Energy bounds for the spin-½ transverse-field Ising chain with bonds from the substitution A → AB, B → AABB

An infinite chain has spins Sₙ of length ½ (ħ = 1). A bond of type A adds −SˣₙSˣₙ₊₁ to H, and one of type B adds −0.5 SˣₙSˣₙ₊₁. Each site adds −0.75 Sᶻₙ. The letters are those of the infinite word that A → AB, B → AABB generates. Bound the ground-state energy per site, e.

Bounds are rounded outwards (lower ones down, upper ones up). Gaps come from the printed bounds.

The word begins ABAABBABABAABBAABBABAABB. The letter counts transform by [[1, 2], [1, 2]], with leading eigenvalue 3, so A and B have frequencies 1/2 and 1/2. Counting longer words in the substituted ones gives theirs likewise. Share each term equally among the windows of three spins that hold it. H is the sum of the windows' operators, so e is at least the mean of their lowest levels.

bonds | frequency | operator | lowest level
AA | 1/6 | −0.5 Sˣ₁Sˣ₂ − 0.5 Sˣ₂Sˣ₃ − 0.25 Sᶻ₁ − 0.25 Sᶻ₂ − 0.25 Sᶻ₃ | −0.4367
AB | 1/3 | −0.5 Sˣ₁Sˣ₂ − 0.25 Sˣ₂Sˣ₃ − 0.25 Sᶻ₁ − 0.25 Sᶻ₂ − 0.25 Sᶻ₃ | −0.4130
BA | 1/3 | −0.25 Sˣ₁Sˣ₂ − 0.5 Sˣ₂Sˣ₃ − 0.25 Sᶻ₁ − 0.25 Sᶻ₂ − 0.25 Sᶻ₃ | −0.4130
BB | 1/6 | −0.25 Sˣ₁Sˣ₂ − 0.25 Sˣ₂Sˣ₃ − 0.25 Sᶻ₁ − 0.25 Sᶻ₂ − 0.25 Sᶻ₃ | −0.3906

So e ≥ −0.4133.

On four spins equal shares give −0.4095. Shares may depend on the word, if they still add up along the chain. These optimized and rounded ones do better:

bonds | frequency | operator | lowest level
AAB | 1/6 | −0.28 Sˣ₁Sˣ₂ − 0.54 Sˣ₂Sˣ₃ − 0.16 Sˣ₃Sˣ₄ − 0.06 Sᶻ₁ − 0.36 Sᶻ₂ − 0.42 Sᶻ₃ − 0.01 Sᶻ₄ | −0.4655
ABA | 1/6 | −0.18 Sˣ₁Sˣ₂ − 0.18 Sˣ₂Sˣ₃ − 0.18 Sˣ₃Sˣ₄ − 0.02 Sᶻ₁ − 0.24 Sᶻ₂ − 0.24 Sᶻ₃ − 0.03 Sᶻ₄ | −0.2851
ABB | 1/6 | −0.18 Sˣ₁Sˣ₂ − 0.22 Sˣ₂Sˣ₃ − 0.12 Sˣ₃Sˣ₄ − 0.02 Sᶻ₁ − 0.26 Sᶻ₂ − 0.36 Sᶻ₃ − 0.01 Sᶻ₄ | −0.3399
BAA | 1/6 | −0.16 Sˣ₁Sˣ₂ − 0.54 Sˣ₂Sˣ₃ − 0.28 Sˣ₃Sˣ₄ − 0.02 Sᶻ₁ − 0.44 Sᶻ₂ − 0.34 Sᶻ₃ − 0.07 Sᶻ₄ | −0.4752
BAB | 1/6 | −0.16 Sˣ₁Sˣ₂ − 0.64 Sˣ₂Sˣ₃ − 0.16 Sˣ₃Sˣ₄ − 0.02 Sᶻ₁ − 0.48 Sᶻ₂ − 0.46 Sᶻ₃ − 0.01 Sᶻ₄ | −0.5196
BBA | 1/6 | −0.12 Sˣ₁Sˣ₂ − 0.22 Sˣ₂Sˣ₃ − 0.18 Sˣ₃Sˣ₄ − 0.36 Sᶻ₂ − 0.24 Sᶻ₃ − 0.03 Sᶻ₄ | −0.3305

So e ≥ −0.4027.

From above, cut the chain into blocks in symmetrized ground states, so that cut bonds average to zero. For example, open blocks have ground energies −0.791 for A, −0.760 for B, −1.594 for AAB, −1.593 for ABA, −1.562 for ABB and −1.562 for BAB. Optimized cuts give e ≤ −0.390 for blocks of up to 2 spins, −0.3980 for 4, −0.3993 for 6, −0.3996 for 8, −0.3999 for 10, −0.4002 for 12 and −0.40038 for 14. With up to six, the main blocks are AABBA (66% of the spins) and ABAAB (33%). After 6 substitutions A and B become blocks of 486 and 972 spins that tile the chain with the frequencies of A and B. On them, matrix-product states of bond dimension 16 have energies of at most −194.98 and −389.97, so the mean energy over the mean length gives e ≤ −0.40120.

In the optimized lower bounds below, each window may pass to the next any operator on their common spins, which can beat the shares printed above. A gap is the distance to −0.40120, as a fraction of |e| ≈ 0.40120.

spins | words | equal shares | gap | optimized | gap | time
3 | 4 | −0.4133 | 3.0% | −0.4062 | 1.2% | 0.1 s
4 | 6 | −0.4095 | 2.1% | −0.4026 | 0.35% | 0.3 s
5 | 8 | −0.4075 | 1.6% | −0.40157 | 0.092% | 0.5 s
6 | 10 | −0.4063 | 1.3% | −0.40136 | 0.040% | 4 s

Hence −0.40136 ≤ e ≤ −0.40120. The lower bound comes from the optimized windows of six spins in this table, by a separate certificate that is not printed.